12 repelling beads joined by 20 springs

Classical beads a to l move in a plane. Each of the springs ab, aj, al, bc, bg, cd, ch, de, dk, ef, ej, el, fg, fk, gh, hi, ij, il, jk, kl has the energy r²/2, and each of the 66 pairs of beads adds 1/r, r being their distance. Springs can cross. Enclose the lowest energy E₀.

Bounds are rounded outwards (lower ones down, upper ones up), the best c down, and energies in other dimensions up. Unless stated otherwise, gaps come from the printed bounds, and shares of the gap are rounded so that they add up.

For any w > 0, 1/r ≥ m(w) − wr²/2 with m = (3/2)w^(1/3), and equality at w = 1/r³. Giving each pair a weight w leaves Σ m(w) plus a quadratic form in the positions, with the matrix Ω = L − L(w), where L is the springs' graph Laplacian and L(w) that of the weights. So Ω ⪰ 0 proves E₀ ≥ Σ m(w).

Equal weights. The degrees are 3, 3, 3, 3, 4, 3, 3, 3, 3, 4, 4, 4, and det(λ − L) = λ(λ − 2)²(λ − 4)⁴(λ² − 6λ + 6)(λ³ − 14λ² + 58λ − 64). Its lowest nonzero root, 1.2679, must cover the eigenvalue 12w of L(w), so w = 0.1056 (rounded down) and E₀ ≥ 46.79.

Paths. There are 20, 30, 16 pairs at graph distances D = 1, 2, 3. Try w = c/D³. By Cauchy–Schwarz a pair's r² is at most D times the sum of r² along a shortest path, so it loads each spring there by c/D², shared equally among such paths. The loads, divided by c, are
ab cd fg hi: 1 + 4/4 + (17/5)/9 = 2.3778
bc bg ch gh: 1 + 3/4 + (11/5)/9 = 1.9944
aj al de dk ef fk ij il: 1 + (11/4)/4 + (23/10)/9 = 1.9431
ej el jk kl: 1 + (5/2)/4 + (9/5)/9 = 1.825
Loads up to 1 keep Ω ⪰ 0, so c ≈ 0.4206. The unrounded c gives m ≈ 1.1238, 0.5619, 0.3746 and E₀ ≥ 45.32. Testing Ω directly allows c = 0.5781, for 50.39.

Free weights. E is convex in the Gram matrix of the beads, so its minimum in 11 dimensions is easy to find, and its unrounded distances give the best w, here rounded down.
pairs | D | r | w | m | r in 2D
ab cd fg hi | 1 | 1.524 | 0.282 | 0.9837 | 1.74–1.88
aj al de dk ef fk ij il | 1 | 1.325 | 0.43 | 1.1322 | 0.99–1.82
bc bg ch gh | 1 | 1.326 | 0.428 | 1.1304 | 0.99–1.42
ej el jk kl | 1 | 1.283 | 0.473 | 1.1687 | 1.04–1.42
ac ag bd bf ci dh fh gi | 2 | 2.237 | 0.0893 | 0.6705 | 1.94–3.27
ae ak dj dl ei fj fl ik | 2 | 1.950 | 0.134 | 0.7676 | 2.02–2.60
ai df | 2 | 1.716 | 0.197 | 0.8728 | 1.03
bh cg | 2 | 1.638 | 0.227 | 0.9150 | 0.96
bj bl ce ck eg gk hj hl | 2 | 2.311 | 0.081 | 0.6490 | 1.40–3.20
ek jl | 2 | 1.072 | 0.812 | 1.3994 | 0.85
ad af di fi | 3 | 2.320 | 0.0801 | 0.6466 | 2.73–3.03
ah bi cf dg | 3 | 2.266 | 0.0859 | 0.6618 | 1.04–2.73
be bk cj cl eh gj gl hk | 3 | 2.451 | 0.0679 | 0.6119 | 1.73–3.41
Ω has the diagonal 0.968, 1.073, 1.073, 0.968, 0.816, 0.968, 1.073, 1.073, 0.968, 0.816, 0.816, 0.816, and exact elimination finds only the positive pivots 0.968, 0.540, 0.591, 0.339, 0.180, 0.03, 0.02, 0.007, 0.008, 0.004, 0.004. So E₀ ≥ 55.38. Weights of 14 digits (0.01 s) give 55.41, and with the best of 150 descents in 2D,
55.41 ≤ E₀ ≤ 59.63.

Relative to the upper bound, the gap is 22% with equal weights, 24% with paths, 15% with the best c and 7.1% with free weights. The relaxed optimum spans 6 dimensions (numerically), with Σx² = 8.98, 5.40, 2.81, 2.81, 0.574, 0.574 along its principal axes. The trial has Σx² = 13.7, 10.6. Of the gap, from unrounded values, 4.6% is the quadratic form Ω, and the tangents lose 95.4%, led by the rows of ah (17.5%), aj (13.2%) and bh (10.8%). The best energies found in 1D (76.52) and in 3D (56.64) obey the same bound.